Exactly solvable pieces for the spin-1/2 Heisenberg model on a five-coordinated trigonal net, J = (1, −3/4, 1/4)

Spins 1/2 sit on an infinite five-coordinated trigonal net. Its 3D cell has six sites (A1 to A6), and A4(1,1,0) is A4 shifted by (1,1,0) cells. Each cell's 15 bonds form three symmetry classes:
class 1, J₁ = 1: A1–A4, A1–A4(1,1,0), A2–A3, A2–A3(1,0,0), A5–A6, A5–A6(0,1,0) (making chains)
class 2, J₂ = −3/4: A1–A3(1,0,0), A1–A5(1,0,1), A2–A4, A2–A6, A3–A5, A4–A6(0,0,1) (making chains)
class 3, J₃ = 1/4: A1–A2, A3–A6, A4–A5(0,−1,1) (making dimers)
H = Σ J Sᵢ·Sⱼ counts each bond once, with ħ = 1. Bound the ground-state energy per site, e.

Decimal bounds are rounded outwards (lower ones down, upper ones up). Gaps and percentages come from the printed numbers.

Let cₖ be the mean of ⟨S·S⟩ over class k. The classes have 1, 1 and 1/2 bonds per site, so e = c₁ − (3/4)c₂ + (1/8)c₃. An operator inequality on a small piece, averaged over its symmetry copies, constrains c₁, c₂ and c₃ in any state. Minimizing e under such constraints gives a lower bound. A piece's sites are numbered as listed, and a sum of spins shares its letter with its quantum number.

Single bonds allow −3/4 ≤ c₁, c₂, c₃ ≤ 1/4, so e ≥ −33/32, with the optimum c = (−3/4, 1/4, −3/4).

Stars.
(a) On the two-arm star {A1, A4, A4(1,1,0)}, K = S₂+S₃ and T = S₁+K give S₁·K = (1/2)T(T+1) − (1/2)K(K+1) − 3/8, with minimum −1 at (K, T) = (1, 1/2) (next 0 at (0, 1/2), then 1/2 at (1, 3/2)). Its two bonds of class 1 give 2c₁ ≥ −1, which the last optimum's −3/2 violates.
(b) On the three-arm star {A1, A2, A4, A4(1,1,0)}, K = S₂+S₃+S₄ and T = S₁+K give S₁·K = (1/2)T(T+1) − (1/2)K(K+1) − 3/8, with minimum −5/4 at (K, T) = (3/2, 1) (next −3/4 at (1/2, 0), then 1/4 at (1/2, 1)). Its bonds 1–3, 1–4 (class 1) and 1–2 (class 3) give 2c₁ + c₃ ≥ −5/4, which the last optimum's −9/4 violates.
By c₂ ≤ 1/4, (a) and (b), e = (3/4)(−c₂) + (3/8)(2c₁) + (1/8)(2c₁ + c₃) ≥ −3/16 − 3/8 − 5/32 = −23/32, now at c = (−1/2, 1/4, −1/4).

Simplices.
(c) On the triangle {A1, A2, A4}, T = S₁+S₂+S₃ gives S₁·S₂ + S₁·S₃ + S₂·S₃ = (1/2)T(T+1) − 9/8, with minimum −3/4 at T = 1/2 (next 3/4 at 3/2). Its bonds 1–3 (class 1), 2–3 (class 2) and 1–2 (class 3) give c₁ + c₂ + c₃ ≥ −3/4, which the last optimum's −1/2 satisfies.
They gain nothing, as c = (−1/2, 1/4, −1/4) still satisfies the one inequality kept for these pieces.

Complete multipartite pieces gain nothing, as c = (−1/2, 1/4, −1/4) still satisfies the one inequality kept for these pieces: 2c₁ + 2c₂ ≥ −2, from equal weights on the square {A1, A2, A4, A3(1,0,0)} (opposite corners first).

Pieces with weighted inner bonds gain nothing, as c = (−1/2, 1/4, −1/4) still satisfies all 51 inequalities kept for these pieces, which aren't listed here.

Trial states give upper bounds.
Put A2, A4 and A6 down and A1, A3 and A5 up in every cell. Then 6 of 6, 0 of 6 and 3 of 3 bonds are antiparallel, so c = (−1/4, 1/4, −1/4) and e ≤ −15/32 = −0.46875.
On each antiparallel bond of class 1, with i up and j down, now apply exp(−2iθ SˣᵢSʸⱼ), and write s = sin θ, u = cos θ. These gates commute, and a partner of spin S shortens a site's mean spin by u^(2S). Summing 2S over a site's partners gives m = 2. With g = uᵐ⁻¹, a gated bond's ⟨S·S⟩ is multiplied by gᵢgⱼ + s(gᵢ + gⱼ), and any other's by u^(2S) for each partner that its ends don't share:
  c₁ = −(1/4)u² − (1/2)su
  c₂ = (1/4)u⁴
  c₃ = −(1/4)u⁴
At s = 0.33, c ≈ (−0.37853, 0.19851, −0.19851) and e ≤ −0.5522.

Each row keeps the pieces above it, except in the last column. Gaps run from the exact fractions above to the −0.5522 of the gated state, relative to its magnitude.
pieces added | inequalities kept for these pieces (the strongest for each left side) | e ≥ | gap | e ≥ from these and single bonds
single bonds | 6 | −1.0313 | 87% | −1.0313
stars | 13 | −0.7188 | 30% | −0.7188
simplices | 1 | −0.7188 | 30% | −0.9688
complete multipartite pieces | 1 | −0.7188 | 30% | −1.0313
pieces with weighted inner bonds | 51 | −0.7188 | 30% | −0.7563
The last column also rests on:
  c₁ − 2c₂ − 2c₃ ≥ −3/4, from weights 1 (2–3) and −2 (1–2, 1–3) on the triangle {A1, A2, A3(1,0,0)}
  4c₁ + c₂ + 2c₃ ≥ −9/4, from weights 2 (1–2, 1–3, 1–4) and 1 (3–4) on the tailed triangle {A1, A4(1,1,0), A2, A4}
  for simplices, e = (7/8)c₁ + (7/8)(−c₂) + (1/8)(c₁ + c₂ + c₃) ≥ −21/32 − 7/32 − 3/32 = −31/32
  for pieces with weighted inner bonds, e = (53/80)(−c₂) + (3/20)(c₁ − 2c₂ − 2c₃) + (17/80)(4c₁ + c₂ + 2c₃) ≥ −53/320 − 9/80 − 153/320 = −121/160
Of the inequalities kept in all rows together, 60 aren't printed above, as no bound in the table needs them.

So −0.7188 ≤ e ≤ −0.5522. The gated state leaves slack 0.0515 in c₂ ≤ 1/4, 0.2429 in (a) and 0.2944 in (b). Multiplied by 3/4, 3/8 and 1/8, that is 23%, 55% and 22% of the gap of 0.1666. With e ≤ −0.5522, single bonds and the lettered inequalities force −0.500 ≤ c₁ ≤ −0.277; c₂ ≥ 0.027; c₃ ≥ −0.695. Separable pairs have c₁ ≥ −1/4, so there are entangled bonds in class 1.

Varying J₃ alone needs no new inequality. The bound is then a broken line:
J₃ | optimal c | e ≥
0 to 1 | (−1/2, 1/4, −1/4) | −11/16 − (1/8)J₃
1 to 2 | (−1/4, 1/4, −3/4) | −7/16 − (3/8)J₃